Weighted clusters for the spin-1/2 ring-exchange model on a modulated body-centred cubic lattice, J = (1, 1, 0.4, 0.5), K = 0.1

Spins 1/2 sit on an infinite body-centred cubic lattice with a periodic pattern of couplings. Its 3D cell has four sites (A1, A2, B, C), and B(0,1,0) is B shifted by (0,1,0) cells. Each cell's 16 bonds form four symmetry classes:
class 1, J₁ = 1: A1–B, A1–B(0,1,0), A2–B, A2–B(0,1,0) (making one-dimensional strands)
class 2, J₂ = 1: A1–C(1,0,−1), A1–C(1,−1,−1), A2–C(−1,0,0), A2–C(−1,−1,0) (making one-dimensional strands)
class 3, J₃ = 0.4: A1–C(0,0,−1), A1–C(0,−1,−1), A2–C, A2–C(0,−1,0) (making one-dimensional strands)
class 4, J₄ = 0.5: A1–B(1,0,0), A1–B(1,1,0), A2–B(−1,0,0), A2–B(−1,1,0) (making one-dimensional strands)
H = Σ J Sᵢ·Sⱼ + K Σ R counts each bond once, with K = 0.1 and ħ = 1. Each cell has a term R on the rings A1–B(1,1,0)–A1(0,1,0)–C(1,0,−1) and A2–B(−1,1,0)–A2(0,1,0)–C(−1,0,0). It is the cyclic permutation of the four spins plus its inverse. Bound the ground-state energy per site, e.

Bounds are rounded outwards (lower ones down, upper ones up). Unless stated otherwise, gaps and percentages come from the printed numbers.

Let c₁, c₂, c₃, c₄ be the means of ⟨S·S⟩ over each class and r that of ⟨R⟩ over the rings. Then e = c₁ + c₂ + 0.4 c₃ + 0.5 c₄ + 0.05 r. One bond has S·S = −3/4, 1/4 at total spin 0, 1, with levels −0.75, 0.25 in classes 1 and 2; −0.3, 0.1 in class 3; −0.375, 0.125 in class 4. R lies between −2 and 2. Term by term, e ≥ −2 × 0.75 − 0.3 − 0.375 − (1/2) × 0.2 = −2.2750.

Any state bounds e from above. These repeat a unit along the given cell vectors, perhaps with commuting or disjoint gates on top, so that interval arithmetic can evaluate them on the infinite lattice.
optimized unit | repeated by | e ≤
four unentangled spins | (1,0,0) (0,1,0) (0,0,1) | −0.725 + 10⁻⁶
one 16-site cluster | (2,0,0) (1,0,−1) (1,−2,0) | −0.8029
one 16-site cluster joined by three 4-site gates | (2,0,0) (1,0,−1) (1,−2,0) | −0.8286

For Anderson's cluster bound, spread one cell's total couplings, 4 for c₁, 4 for c₂, 1.6 for c₃, 2 for c₄ and 0.2 for r, over the matching terms in a cluster, to make an operator W. Averaged over its symmetry copies, ⟨W⟩ = 4e in the ground state, so e ≥ λ/4 for its lowest eigenvalue λ. The weights can be tuned, and other terms added with weights that cancel over equivalent places, since neither changes that average. These are six of 49 clusters tried with tuned weights, each the best trade-off of bound and simplicity in its size range, except V, picked as a weaker contrast:
I, a square with three of its 20 neighbours: A1, B, A1(0,−1,0), C(0,−1,−1), C(1,−1,−1), A1(−1,0,0), A1(−1,−1,0)
II, a square with five of its 20 neighbours: A1, B, A1(0,−1,0), B(1,0,0), C(1,−1,−1), A2(1,0,0), A2(1,−1,0), A1(1,0,0), A1(1,−1,0)
III, a square with seven of its 22 neighbours: A1, B, A1(0,−1,0), C(1,−1,−1), B(1,0,0), A1(1,0,0), A1(1,−1,0), A2(1,0,0), A2(1,−1,0), C(1,0,−1), C(1,−2,−1)
IV, A1 with its eight neighbours and four further sites: A1, B(1,0,0), B(1,1,0), A1(1,0,0), C(1,0,−1), C(1,−1,−1), C(0,0,−1), C(0,−1,−1), A2(1,0,−1), B, B(0,1,0), A1(0,1,0), A1(0,−1,0)
V, C with its eight neighbours and four further sites: C, A2, A1(0,0,1), A2(0,1,0), A1(0,1,1), B(0,1,0), B(0,1,1), C(0,1,0), C(0,−1,0), A2(1,0,0), A1(−1,0,1), A2(1,1,0), A1(−1,1,1)
VI, a square with twelve of its 22 neighbours: A1, B, A2(1,−1,0), B(1,0,0), A1(0,−1,0), A2(1,0,0), B(0,−1,0), B(1,1,0), C(0,−1,0), C(1,−1,−1), A1(1,0,0), A2(0,−1,0), B(0,1,0), B(1,−1,0), A2, A1(1,−1,0)

The table has certified lower bounds on e, with the number of free weights in brackets. The gap is from a row's best bound to the best trial state's energy, relative to 0.8411, that state's depth below the infinite-temperature energy 0.0125.
cluster | sites | bonds by class | equal weights | tuned weights | added pair terms | added four-site terms | gap | seconds
I | 7 | 2+4+2+2 | −1.1439 | −1.1347 (1) | −1.1347 (2) | none free | 36% | <0.1
II | 9 | 6+2+2+4 | −1.0621 | −1.0334 (3) | −1.0334 (5) | −1.0313 (16) | 24% | 0.2
III | 11 | 6+4+4+4 | −1.0714 | −1.0152 (5) | −1.0071 (8) | −1.0060 (25) | 21% | 0.9
IV | 13 | 6+6+8+4 | −1.0477 | −0.9323 (8) | −0.9315 (12) | not run | 12% | 2
V | 13 | 4+8+8+4 | −1.0639 | −1.0280 (2) | −1.0280 (3) | not run | 24% | 0.4
VI | 16 | 16+4+4+8 | −1.0385 | −1.0076 (4) | −0.9986 (8) | not run | 20% | 18
On IV, tuned weights close 53% of the gap from −1.0477 and added pair terms 0.37%. The 13 sites of IV beat the 16 of VI by 0.0671.

Number the sites of IV from 1 to 13. Each row's terms share its weight evenly.
for | terms | equal weight | mean in a ground state of that W | tuned weight
c₁ | 1–10, 1–11 | 4/3 | −0.343 | 3.78
c₁ | 2–4, 3–4 | 4/3 | −0.453 | 0.07
c₁ | 10–13, 11–12 | 4/3 | −0.473 | 0.15
c₂ | 1–5, 1–6 | 4/3 | −0.318 | 3.75
c₂ | 5–12, 6–13 | 4/3 | −0.411 | 0.19
c₂ | 7–9, 8–9 | 4/3 | −0.477 | 0.06
c₃ | 1–7, 1–8 | 0.4 | −0.196 | 1.85
c₃ | 4–5, 4–6 | 0.4 | −0.236 | −0.08
c₃ | 5–9, 6–9 | 0.4 | −0.185 | −0.07
c₃ | 7–12, 8–13 | 0.4 | −0.197 | −0.1
c₄ | 1–2, 1–3 | 1 | −0.252 | 1.96
c₄ | 2–13, 3–12 | 1 | −0.279 | 0.04
r | 1–3–12–5, 13–2–1–6 | 0.2 | −0.164 | 0.2
Equal weights let c₂ be −0.477 on 7–9 but −0.318 on the equivalent 1–5. Tuning gives these two terms the weights 0.030 and 1.9, and both means become −0.346 in a mixture of the tuned W's lowest states. For total Sᶻ = 1/2, 3/2, 5/2, 7/2, 9/2, W's lowest levels are −3.7295, −3.7295, −3.7295, −3.7286, −3.6856, and no other sector goes below the least of them. With these rounded weights, interval Cholesky factorization proves W ≥ −3.7296, so e ≥ −0.9324. The table's −0.9323 comes from a separate certificate, with the weights tuned to seven decimals.

That optimum still tells apart operators that the lattice makes equivalent. Added terms equalize the sets (a), (b) and (c) in turn, each the best of up to four tried, using three of the four further free weights.
set | added terms | mean just before its turn | weight
(a) | S·S on 2–3 | 0.246 | −0.606
(a) | S·S on 10–11 | 0.248 | 0.606
(b) | S·S on 2–5, 3–6 | 0.238 | −0.815
(b) | S·S on 7–10, 8–11 | 0.242 | 0.815
(c) | S·S on 2–6, 3–5 | 0.240 | 0.834
(c) | S·S on 7–11, 8–10 | 0.237 | −0.834
The 13 earlier weights are now 3.81, 0.07, 0.12, 3.793, 0.147, 0.06, 1.88, −0.077, −0.066, −0.137, 1.994, 0.006, 0.2. With this rounding, W ≥ −3.7261, so e ≥ −0.9316, a gain of 0.0008. With unrounded weights, the three steps bring 25%, 34% and 40% of the gain (99% in all, owing to rounding). The table's −0.9315 comes from a separate certificate, with all twelve free weights tuned to seven decimals.

The best lower bound is the table's entry for IV with added pair terms, whose certificate isn't printed. So −0.9315 ≤ e ≤ −0.8286, which is 0.1036 to 0.2065 below the unentangled state's −0.725. Diagonalizing 20 sites with periods (2,−1,0) (1,2,0) (0,0,1) gives an uncertified −0.9064.
uncertified mean | optimum of cluster IV | best trial state | difference × coefficient in e
c₁ | −0.3505 | −0.3204 | 0.0301
c₂ | −0.3471 | −0.3213 | 0.0258
c₃ | −0.2555 | −0.2067 | 0.0195
c₄ | −0.2543 | −0.2071 | 0.0236
r | −0.0889 | −0.0135 | 0.0038
The last column adds up to 0.1028, which differs from cluster IV's gap of 0.1029 owing to rounding.

Retuning cluster IV, without added terms, at other values of K gives these bounds, beside some of its uncertified means:
K | e ≥ | r
−0.5 | −1.0333 | 0.73
−0.3 | −0.9721 | 0.49
−0.1 | −0.9370 | 0.20
0.3 | −0.9607 | −0.45
0.5 | −1.0212 | −0.75
0.9 | −1.2299 | −1.25
Used as a trial state at another K, the original ground state has energy e + (0.5 r)(K − 0.1), which can't be below that row's bound. Since e ≤ −0.8286, K = 0.5 gives r ≥ (−1.0212 + 0.8286)/0.2 ≥ −0.963 and K = −0.5 gives r ≤ (−1.0333 + 0.8286)/(−0.3) ≤ 0.683.